Five strictly correlated electrons in a row of two model atoms

On a continuous line, the density ρ is a sum of normalized peaks, with weights 3.25 for exp(−|x|) and 1.75 for exp(−2|x − 6|). Pairs at distance d repel with w = 1/d − 1/√(d² + 16). V is the least mean repulsion of any plan, a joint distribution of the five positions with density ρ.

Bounds on the repulsion are rounded outwards (lower ones down, upper ones up), but the terms of a sum to the nearest. Gaps come from the printed numbers.

Let N(x) be the mean number to the left of x. For falling, convex w, Seidl's plan is optimal (Colombo, De Pascale and Di Marino): draw t uniformly from (0, 1), and put the electrons where N(x) = t, t + 1, t + 2, t + 3 and t + 4. It keeps the count in every interval as steady as whole numbers allow. Here the electrons' territories meet at x = −0.49, 0.26, 1.87 and 5.93.

To bound its energy, cut t into K equal slices. Since w is convex, a pair's mean repulsion in a slice is at least w at its mean distance (Jensen), and at most the chord of w there, drawn across all distances that the positions' ranges allow (w at the least, if they are unbounded). For K = 5, with the chords from unrounded positions:
t | ranges of the positions | mean positions | repulsion ≥ | ≤
0 to 0.2 | −∞ to −2.09, −0.49 to −0.30, 0.26 to 0.44, 1.87 to 3.39, 5.93 to 6.05 | −3.09, −0.39, 0.35, 2.46, 5.99 | 0.163 + 0.101 + 0.034 + 0.009 + 1.106 + 0.147 + 0.024 + 0.253 + 0.033 + 0.096 ≥ 1.96 | 2.55
0.2 to 0.4 | −2.09 to −1.40, −0.30 to −0.15, 0.44 to 0.65, 3.39 to 5.15, 6.05 to 6.19 | −1.71, −0.22, 0.54, 4.55, 6.12 | 0.437 + 0.227 + 0.025 + 0.014 + 1.070 + 0.049 + 0.024 + 0.073 + 0.034 + 0.404 ≥ 2.35 | 2.76
0.4 to 0.6 | −1.40 to −1.00, −0.15 to −0.02, 0.65 to 0.92, 5.15 to 5.55, 6.19 to 6.39 | −1.185, −0.081, 0.776, 5.376, 6.286 | 0.665 + 0.285 + 0.022 + 0.016 + 0.922 + 0.035 + 0.024 + 0.053 + 0.035 + 0.855 ≥ 2.91 | 3.18
0.6 to 0.8 | −1.00 to −0.71, −0.02 to 0.11, 0.92 to 1.28, 5.55 to 5.77, 6.39 to 6.74 | −0.846, 0.048, 1.089, 5.670, 6.549 | 0.875 + 0.292 + 0.023 + 0.016 + 0.719 + 0.033 + 0.023 + 0.054 + 0.035 + 0.893 ≥ 2.96 | 3.23
0.8 to 1 | −0.71 to −0.49, 0.11 to 0.26, 1.28 to 1.87, 5.77 to 5.93, 6.74 to ∞ | −0.59, 0.19, 1.55, 5.85, 7.25 | 1.037 + 0.247 + 0.023 + 0.014 + 0.499 + 0.032 + 0.018 + 0.062 + 0.032 + 0.478 ≥ 2.44 | 3.12

Averaging over the slices, with the last upper bound standing for V in gap/V:
K | V ≥ | V ≤ | gap/V | time
1 | 2.08 | no bound | – | <0.01 s
2 | 2.34 | 5.31 | 115% | 0.01 s
5 | 2.524 | 2.968 | 17% | 0.02 s
20 | 2.570 | 2.604 | 1.3% | 0.08 s
100 | 2.57439 | 2.57643 | 0.079% | 0.4 s
500 | 2.574657 | 2.574815 | 0.0061% | 2 s

The dual certificate is the Kantorovich potential u, whose slope at x is the leftward force from the other electrons when one is at x. With u(−∞) = 0, uncertified and from unrounded positions:
x | ρ | N(x) | the others | u′ | u
−5 | 0.011 | 0.011 | −0.5, 0.3, 1.9, 5.9 | 0.05 | 0.12
−4 | 0.030 | 0.030 | −0.5, 0.3, 2.0, 5.9 | 0.10 | 0.20
−3 | 0.081 | 0.081 | −0.4, 0.3, 2.3, 6.0 | 0.21 | 0.35
−2 | 0.22 | 0.220 | −0.3, 0.5, 3.7, 6.1 | 0.48 | 0.67
−1 | 0.60 | 0.598 | 0.0, 0.9, 5.5, 6.4 | 1.29 | 1.48
0 | 1.6 | 1.625 | −1.0, 1.0, 5.6, 6.4 | 0.02 | 2.93
1 | 0.60 | 2.652 | −0.9, 0.0, 5.6, 6.5 | −1.23 | 1.53
2 | 0.22 | 3.030 | −4.0, −0.5, 0.3, 5.9 | −0.43 | 0.78
3 | 0.085 | 3.171 | −2.3, −0.3, 0.4, 6.0 | −0.12 | 0.52
4 | 0.062 | 3.236 | −1.9, −0.3, 0.5, 6.1 | 0.11 | 0.51
5 | 0.25 | 3.357 | −1.5, −0.2, 0.6, 6.2 | 0.67 | 0.83
6 | 1.8 | 4.121 | −2.6, −0.4, 0.4, 2.5 | −0.09 | 1.76
7 | 0.24 | 4.880 | −0.6, 0.2, 1.5, 5.8 | −0.75 | 0.74
8 | 0.033 | 4.983 | −0.5, 0.2, 1.8, 5.9 | −0.23 | 0.31

Moving the peaks, with their shapes fixed (K = 200):
centres | V ≥ | V ≤
0, 3 | 3.52227 | 3.52307
0, 4.5 | 2.82255 | 2.82326
0, 9 | 2.43093 | 2.43162
0, 12 | 2.39568 | 2.39646